CH₄⁹⁺ as a regular pentagon: a lower bound from the local energy of a combination of Slater functions

An electron moves around these fixed nuclei, with positions (x, y, z) in bohr:
  1: charge 6 at (0.01, 0, 0)
  2: charge 1 at (−0.284, 0.405, 0)
  3: charge 1 at (−0.759, 0.25, 0)
  4: charge 1 at (−0.759, −0.25, 0)
  5: charge 1 at (−0.284, −0.405, 0)
E is the ground-state energy. In atomic units, without the constant repulsion between the nuclei, H = −∇²/2 + V, where V is the sum over the nuclei of −(charge)/(distance from the nucleus). Write Δ for ∇².
A variational calculation with many Gaussians gives E ≈ −24.526 (computed). The task is to prove a lower bound without a basis set.

Terms that are alike share a coefficient, and are written as sums:
  Σ is over all the nuclei
  Σ_A is over nucleus 1
  Σ_B is over nuclei 2 and 5
  Σ_C is over nuclei 3 and 4
  Σ_K is over the pairs (1, 2) and (1, 5), 0.50 apart
  Σ_L is over the pairs (2, 3) and (5, 4), 0.50 apart
  Σ_M is over the pair (3, 4), 0.50 apart
Inside a sum, a is the electron's distance from the first nucleus and b from the second. So |∇a| = 1 and Δa = 2/a, and c = ∇a·∇b is the cosine of the angle between the directions to the two nuclei. Also r² = x² + y² + z².

For a positive function P, which may have cusps but no kink across a surface, the local energy of φ = P is
  W = Hφ/φ = V − ΔP/(2P).
For any state ψ, integration by parts gives ⟨ψ|H − W|ψ⟩ = ∫|∇ψ − ψ∇φ/φ|²/2 ≥ 0, so E ≥ inf W (Barta's inequality). If P is a linear combination of fixed functions, W ≥ a given bound is one linear constraint on the coefficients for each point, so the best bound comes from linear programs, and needs no integrals. Only a few constraints are active. Adding a multiple of f to P changes W at the rate ((V − W)f − Δf/2)/P. The sum of these rates, weighted by the active constraints' Lagrange multipliers, is the rate at which the best bound starts to change, so it gives the coefficient's sign. The exception is an f that outgrows P far away, as a negative coefficient would then make P negative. Limits are for ε → 0⁺. Where W diverges, the constraint is that its leading coefficient is not negative, and the rates are those of that coefficient. The rates use the printed coefficients. Multipliers and optimized values are only computed. The multipliers add up to 1, apart from those where W diverges, and negligible ones are left out. “Proved” means that P > 0 and W ≥ the bound were verified for all configurations by interval arithmetic on boxes, with 1/r as a coordinate far away, and with each pole bounded through its coefficient. Proved bounds are rounded down, and the gaps and their percentages come from the bounds and E as printed.

Far away, W tends to −k²/2 if P falls off as exp(−kr), so the bound can only approach E if k ≤ √(−2E) ≈ 7.00. Start with equal orbitals on all the nuclei, P = Σ(exp(−6.3a)). At a nucleus, W has a pole with coefficient 6.3/P minus the charge. For one nucleus of each kind:
  nucleus 1: P ≈ 1.098, coefficient −0.262
  nucleus 2: P ≈ 1.098, coefficient 4.738
  nucleus 3: P ≈ 1.098, coefficient 4.738
A negative pole leaves W unbounded below, so this gives no bound.

Each new term comes from a scan of simple ones, with exponents and constants sized from the variational calculation. Every candidate in turn is added, with all the coefficients roughly optimized, and is set aside if that fails or makes them very large. One of the rest is picked by how close its bound comes to the computed E, with a penalty for a long formula. The other candidates shown are sampled afterwards, favouring those that gain, but leaving out any that beat it or nearly tie. Pairs of the candidates shown are tried too, though some may be skipped. A pair is kept only if it looks clearly better than those tried that include the term picked and have no tiny coefficient. The search also tries dropping a term that it added earlier. These tries are reported only when they are adopted.

Round 1. About 100 candidates are tried for a term βf, including these:
  f = Σ_M(b² exp(−6.3a) + a² exp(−6.3b)), Δf = Σ_M((6 − 12.6b²/a + 39.69b² − 25.2bc) exp(−6.3a) + (6 − 12.6a²/b + 39.69a² − 25.2ac) exp(−6.3b)). It outgrows P far away, so β ≥ 0.
  f = Σ_K((a² − b²) exp(−20a)), Δf = Σ_K((−120a + 40b²/a + 400a² − 400b² + 80bc) exp(−20a)).
  f = Σ_L(exp(−5.04a − 1.26b)), Δf = Σ_L((−10.08/a − 2.52/b + 1.5876(17 + 8c)) exp(−5.04a − 1.26b)).
  f = Σ_A(exp(−6.3a)), Δf = Σ_A((39.69 − 12.6/a) exp(−6.3a)).
  f = Σ_B(exp(−6.3a)/(0.2 + a)), Δf = Σ_B((−12.6/(a(0.2 + a)) + 39.69/(0.2 + a) − 2/(a(0.2 + a)²) + 12.6/(0.2 + a)² + 2/(0.2 + a)³) exp(−6.3a)).
  f = Σ_K((a² − b²) exp(−10a)), Δf = Σ_K((−60a + 20b²/a + 100a² − 100b² + 40bc) exp(−10a)).
With all the coefficients optimized again:
  f | best β | bound
  Σ_M(b² exp(−6.3a) + a² exp(−6.3b)) | no bound
  Σ_K((a² − b²) exp(−20a)) | −0.094 | −36
  Σ_L(exp(−5.04a − 1.26b)) | −0.82 | −32
  Σ_A(exp(−6.3a)) | 19 | −29
  Σ_B(exp(−6.3a)/(0.2 + a)) | no bound
  Σ_K((a² − b²) exp(−10a)) | −0.16 | −35
Keep Σ_A(exp(−6.3a)), so that P = Σ(exp(−6.3a)) + β Σ_A(exp(−6.3a)).
With β = 20, E ≥ −28.6 is proved, which leaves a gap of 4.1 to the computed E.
At the optimum, the active constraint is:
  (1) (−0.41, 0, 0), 0.42 from nuclei 1, 2 and 5: multiplier 1

Round 2. About 100 candidates are tried for a term γf, including these:
  f = Σ_K((a − b)² exp(−3.15a − 3.15b)), Δf = Σ_K((4(a − b)/a − 6.3(a − b)²/a − 4(a − b)/b − 6.3(a − b)²/b + 4(1 − c) + 19.845(1 + c)(a − b)²) exp(−3.15a − 3.15b)).
  f = x exp(−10√(0.1 + r²)), Δf = (100r²x/(0.1 + r²) + 10r²x/((0.1 + r²)√(0.1 + r²)) − 50x/√(0.1 + r²)) exp(−10√(0.1 + r²)).
  f = Σ_K(ab exp(−10a − 10b)), Δf = Σ_K((2a/b + 2b/a − 20a(2 + c) − 20b(2 + c) + 2c + 200ab(1 + c)) exp(−10a − 10b)).
  f = Σ_M(b² exp(−6.3a) + a² exp(−6.3b)). It outgrows P far away, so γ ≥ 0.
  f = Σ_L(exp(−6.3b)/(0.2 + a)), Δf = Σ_L((−12.6/(b(0.2 + a)) + 39.69/(0.2 + a) − 2/(a(0.2 + a)²) + 12.6c/(0.2 + a)² + 2/(0.2 + a)³) exp(−6.3b)).
With all the coefficients optimized again:
  f | rate at (1) | best γ | bound
  Σ_K((a − b)² exp(−3.15a − 3.15b)) | −0.11 | −13 | −26.3
  x exp(−10√(0.1 + r²)) | −0.021 | −48 | −27.2
  Σ_K(ab exp(−10a − 10b)) | −0.0013 | −80 | −28.4
  Σ_M(b² exp(−6.3a) + a² exp(−6.3b)) | −0.10 | no gain (meaning under about 1% of what is left to gain)
  Σ_L(exp(−6.3b)/(0.2 + a)) | −0.27 | −0.32 | −28.4
Keep Σ_K((a − b)² exp(−3.15a − 3.15b)), so that P = Σ(exp(−6.3a)) + β Σ_A(exp(−6.3a)) + γ Σ_K((a − b)² exp(−3.15a − 3.15b)).
With γ = −13 and β = 11, E ≥ −26.35 is proved, which leaves a gap of 1.8.
At the optimum, the active constraints are:
  (1) (−0.11, 0, 0), 0.12 from nucleus 1: multiplier 0.53
  (2) (−0.44, 0, 0), 0.41 from nuclei 3 and 4: multiplier 0.42
  (3) (−0.39, 0.32, 0), 0.14 from nucleus 2: multiplier 0.05

Round 3. So far k = 6.3. Try other values in P = Σ(exp(−ka)) + β Σ_A(exp(−ka)) + γ Σ_K((a − b)² exp(−0.5ka − 0.5kb)), optimizing the coefficients for each:
  k = 5: set aside (meaning that the optimization failed, or made a coefficient far larger)
  k = 5.6: set aside
  k = 6: −28.13
  k = 6.3: −26.31
  k = 6.5: −26.45
  k = 7: −27.48
So k stays at 6.3.

Round 4. About 100 candidates are tried for a term δf, including these:
  f = y² exp(−6.3√(0.1 + r²))/(0.1 + r²), Δf = (2/(0.1 + r²) − 44.1y²/((0.1 + r²)√(0.1 + r²)) − 14y²/(0.1 + r²)² + 39.69r²y²/(0.1 + r²)² + 31.5r²y²/((0.1 + r²)²√(0.1 + r²)) + 8r²y²/(0.1 + r²)³) exp(−6.3√(0.1 + r²)).
  f = Σ_M((a + b)² exp(−3.15a − 3.15b)), Δf = Σ_M((4(a + b)/a − 6.3(a + b)²/a + 4(a + b)/b − 6.3(a + b)²/b + 4(1 + c) − 25.2(1 + c)(a + b) + 19.845(1 + c)(a + b)²) exp(−3.15a − 3.15b)). It outgrows P far away, so δ ≥ 0.
  f = r² exp(−6.3√(0.1 + r²)), Δf = (6 + 39.69r⁴/(0.1 + r²) + 6.3r⁴/((0.1 + r²)√(0.1 + r²)) − 44.1r²/√(0.1 + r²)) exp(−6.3√(0.1 + r²)). It outgrows P far away, so δ ≥ 0.
  f = r² exp(−6.3√(0.05 + r²)), Δf = (6 + 39.69r⁴/(0.05 + r²) + 6.3r⁴/((0.05 + r²)√(0.05 + r²)) − 44.1r²/√(0.05 + r²)) exp(−6.3√(0.05 + r²)). It outgrows P far away, so δ ≥ 0.
  f = y² exp(−6.3√(0.05 + r²))/(0.05 + r²), Δf = (2/(0.05 + r²) − 44.1y²/((0.05 + r²)√(0.05 + r²)) − 14y²/(0.05 + r²)² + 39.69r²y²/(0.05 + r²)² + 31.5r²y²/((0.05 + r²)²√(0.05 + r²)) + 8r²y²/(0.05 + r²)³) exp(−6.3√(0.05 + r²)).
With all the coefficients optimized again:
  f | rates at (1), (2), (3) | weighted sum | best δ | bound
  y² exp(−6.3√(0.1 + r²))/(0.1 + r²) | −0.20, −0.11, 0.063 | −0.15 | −3.2 | −25.81
  Σ_M((a + b)² exp(−3.15a − 3.15b)) | −0.13, 0.52, 0.36 | 0.17 | 0.93 | −26.24
  r² exp(−6.3√(0.1 + r²)) | −0.060, 0.076, 0.067 | 0.0035 | no gain
  r² exp(−6.3√(0.05 + r²)) | −0.0930, 0.103, 0.0842 | −0.0018 | no gain
  y² exp(−6.3√(0.05 + r²))/(0.05 + r²) | −0.63, −0.19, 0.043 | −0.41 | −0.94 | −25.92
Keep y² exp(−6.3√(0.1 + r²))/(0.1 + r²), so that P = Σ(exp(−6.3a)) + β Σ_A(exp(−6.3a)) + γ Σ_K((a − b)² exp(−3.15a − 3.15b)) + δy² exp(−6.3√(0.1 + r²))/(0.1 + r²).
With δ = −3.2, γ = −12.9 and β = 10, E ≥ −25.86 is proved, which leaves a gap of 1.3.
At the optimum, the active constraints are:
  (1) (−0.09, 0, 0), 0.10 from nucleus 1: multiplier 0.37
  (2) (−0.45, 0, 0), 0.40 from nuclei 3 and 4: multiplier 0.36
  (3) (0.07, 0.24, 0), 0.25 from nucleus 1: multiplier 0.2
  (4) (−0.4, 0.3, 0), 0.16 from nucleus 2: multiplier 0.07

Round 5. About 100 candidates are tried for a term ηf, including these:
  f = Σ_L(exp(−5.04a − 1.26b)).
  f = Σ_C(a² exp(−6.3a)), Δf = Σ_C((6 − 37.8a + 39.69a²) exp(−6.3a)). It outgrows P far away, so η ≥ 0.
  f = Σ_M((a − b) exp(−6.3a) + (b − a) exp(−6.3b)), Δf = Σ_M((2/a − 12.6(a − b)/a − 2/b + 12.6(c − 1) + 39.69(a − b)) exp(−6.3a) + (−2/a + 2/b − 12.6(b − a)/b + 12.6(c − 1) + 39.69(b − a)) exp(−6.3b)).
  f = Σ_M((a − b)² exp(−3.15a − 3.15b)), Δf = Σ_M((4(a − b)/a − 6.3(a − b)²/a − 4(a − b)/b − 6.3(a − b)²/b + 4(1 − c) + 19.845(1 + c)(a − b)²) exp(−3.15a − 3.15b)).
  f = z² exp(−6.3√(0.1 + r²))/(0.1 + r²), Δf = (2/(0.1 + r²) − 44.1z²/((0.1 + r²)√(0.1 + r²)) − 14z²/(0.1 + r²)² + 39.69r²z²/(0.1 + r²)² + 31.5r²z²/((0.1 + r²)²√(0.1 + r²)) + 8r²z²/(0.1 + r²)³) exp(−6.3√(0.1 + r²)).
  f = Σ_A(a² exp(−10a)), Δf = Σ_A((6 − 60a + 100a²) exp(−10a)).
  f = Σ_M((a² − b²) exp(−10a) + (b² − a²) exp(−10b)), Δf = Σ_M((−60a + 20b²/a + 100a² − 100b² + 40bc) exp(−10a) + (20a²/b − 60b − 100a² + 40ac + 100b²) exp(−10b)).
With all the coefficients optimized again:
  f | rates at (1), (2), (3), (4) | weighted sum | best η | bound
  Σ_L(exp(−5.04a − 1.26b)) | −0.72, 0.38, −0.27, 12 | 0.66 | 1.3 | −25.71
  Σ_C(a² exp(−6.3a)) | −0.085, 0.34, −0.018, 0.25 | 0.10 | 1.9 | −25.72
  Σ_M((a − b) exp(−6.3a) + (b − a) exp(−6.3b)) | 0.0063, 0.91, 0.0061, 0.17 | 0.34 | 1.4 | −25.65
  Σ_M((a − b)² exp(−3.15a − 3.15b)) | −0.0010, −0.14, −0.00087, −0.0025 | −0.051 | −10 | −25.69
  z² exp(−6.3√(0.1 + r²))/(0.1 + r²) | −0.21, −0.12, −0.23, −0.095 | −0.17 | −1.5 | −25.55
  Σ_A(a² exp(−10a)) | −0.062, 0.010, 0.042, −0.0013 | −0.011 | −6.7 | −25.77
  Σ_M((a² − b²) exp(−10a) + (b² − a²) exp(−10b)) | 0.0010, 0.26, 0.0010, 0.17 | 0.11 | 2.2 | −25.67
Keep z² exp(−6.3√(0.1 + r²))/(0.1 + r²), so that P = Σ(exp(−6.3a)) + β Σ_A(exp(−6.3a)) + γ Σ_K((a − b)² exp(−3.15a − 3.15b)) + δy² exp(−6.3√(0.1 + r²))/(0.1 + r²) + ηz² exp(−6.3√(0.1 + r²))/(0.1 + r²).
With η = −1.5, δ = −3.3, γ = −12.9 and β = 9.5, E ≥ −25.57 is proved, which leaves a gap of 1.0.
At the optimum, the active constraints are:
  (1) (0.02, 0.18, 0.18), 0.25 from nucleus 1: multiplier 0.4
  (2) (−0.46, 0, 0), 0.39 from nuclei 3 and 4: multiplier 0.28
  (3) (−0.08, 0, 0), 0.090 from nucleus 1: multiplier 0.25
  (4) (−0.41, 0.3, 0), 0.16 from nucleus 2: multiplier 0.07

Round 6. About 100 candidates are tried for a term ζf, including these:
  f = Σ_L(exp(−6.3b)/(0.2 + a)).
  f = Σ_K(exp(−5.04a − 1.26b)), Δf = Σ_K((−10.08/a − 2.52/b + 1.5876(17 + 8c)) exp(−5.04a − 1.26b)).
  f = Σ_A(exp(−20a)), Δf = Σ_A((400 − 40/a) exp(−20a)).
  f = Σ_L(exp(−5.04a − 1.26b)).
  f = Σ_C(exp(−10a)), Δf = Σ_C((100 − 20/a) exp(−10a)).
With all the coefficients optimized again:
  f | rates at (1), (2), (3), (4) | weighted sum | best ζ | bound
  Σ_L(exp(−6.3b)/(0.2 + a)) | −0.17, −0.71, −0.38, 10 | 0.34 | no gain
  Σ_K(exp(−5.04a − 1.26b)) | 0.38, 0.087, −0.020, 0.19 | 0.18 | 0.76 | −25.48
  Σ_A(exp(−20a)) | −0.39, −0.015, −0.79, −0.0077 | −0.36 | −0.062 | −25.53
  Σ_L(exp(−5.04a − 1.26b)) | −0.29, 0.39, −0.80, 12 | 0.63 | 0.89 | −25.47
  Σ_C(exp(−10a)) | −0.0094, −1.0, −0.022, −0.92 | −0.35 | −0.57 | −25.42
Keep Σ_C(exp(−10a)), so that P = Σ(exp(−6.3a)) + β Σ_A(exp(−6.3a)) + γ Σ_K((a − b)² exp(−3.15a − 3.15b)) + δy² exp(−6.3√(0.1 + r²))/(0.1 + r²) + ηz² exp(−6.3√(0.1 + r²))/(0.1 + r²) + ζ Σ_C(exp(−10a)).
With ζ = −0.57, η = −1.3, δ = −3.1, γ = −12.7 and β = 10.8, E ≥ −25.43 is proved, which leaves a gap of 0.90.
At the optimum, the active constraints are:
  (1) (−0.09, 0, 0.2), 0.22 from nucleus 1: multiplier 0.33
  (2) (−0.1, 0, 0), 0.11 from nucleus 1: multiplier 0.27
  (3) (0.06, 0.24, 0), 0.25 from nucleus 1: multiplier 0.25
  (4) (−0.43, 0, 0), 0.41 from nuclei 3 and 4: multiplier 0.09
  (5) (−0.39, 0.29, 0), 0.16 from nucleus 2: multiplier 0.06
  (6) (ε − 0.759, 0.25, 0), on nucleus 3: the coefficient of 1/ε in W, multiplier 0.008

Round 7. About 100 candidates are tried for a term κf, including these:
  f = Σ_K(a² exp(−6.3b)), Δf = Σ_K((6 − 12.6a²/b + 39.69a² − 25.2ac) exp(−6.3b)). It outgrows P far away, so κ ≥ 0.
  f = Σ_K((a² − b²) exp(−10a)).
  f = Σ_C(a exp(−6.3a)), Δf = Σ_C((2/a − 25.2 + 39.69a) exp(−6.3a)). It outgrows P far away, so κ ≥ 0.
  f = z² exp(−10√(0.05 + r²)), Δf = (2 + 100r²z²/(0.05 + r²) + 10r²z²/((0.05 + r²)√(0.05 + r²)) − 70z²/√(0.05 + r²)) exp(−10√(0.05 + r²)).
  f = Σ_K(exp(−5.04a − 1.26b)).
With all the coefficients optimized again:
  f | rates at (1), (2), (3), (4), (5), (6) | weighted sum | best κ | bound
  Σ_K(a² exp(−6.3b)) | −0.11, −0.089, −0.17, −0.22, 1.4, −0.059 | −0.039 | no gain
  Σ_K((a² − b²) exp(−10a)) | 0.40, 0.61, 0.21, 0.14, 0.094, −0.00023 | 0.37 | 0.65 | −25.24
  Σ_C(a exp(−6.3a)) | −0.064, −0.12, −0.035, 0.43, 0.34, −1.8 | −0.018 | no gain
  z² exp(−10√(0.05 + r²)) | 0.0291, −0.0156, −0.0150, −0.00785, −0.00602, 0 | 0.00057 | 59 | −25.40
  Σ_K(exp(−5.04a − 1.26b)) | 0.28, 0.16, 0.37, 0.13, 0.25, −0.028 | 0.25 | 1.2 | −25.26
Keep Σ_K((a² − b²) exp(−10a)), so that P = Σ(exp(−6.3a)) + β Σ_A(exp(−6.3a)) + γ Σ_K((a − b)² exp(−3.15a − 3.15b)) + δy² exp(−6.3√(0.1 + r²))/(0.1 + r²) + ηz² exp(−6.3√(0.1 + r²))/(0.1 + r²) + ζ Σ_C(exp(−10a)) + κ Σ_K((a² − b²) exp(−10a)).
With κ = 0.6, ζ = −0.57, η = −1.3, δ = −2.98, γ = −12.7 and β = 10.4, E ≥ −25.26 is proved, which leaves a gap of 0.73.

In all, P = Σ(exp(−6.3a)) + 10.4 Σ_A(exp(−6.3a)) − 12.7 Σ_K((a − b)² exp(−3.15a − 3.15b)) − 2.98y² exp(−6.3√(0.1 + r²))/(0.1 + r²) − 1.3z² exp(−6.3√(0.1 + r²))/(0.1 + r²) − 0.57 Σ_C(exp(−10a)) + 0.6 Σ_K((a² − b²) exp(−10a))
gives E ≥ −25.26. The gap is 3.0% of the binding energy, −E.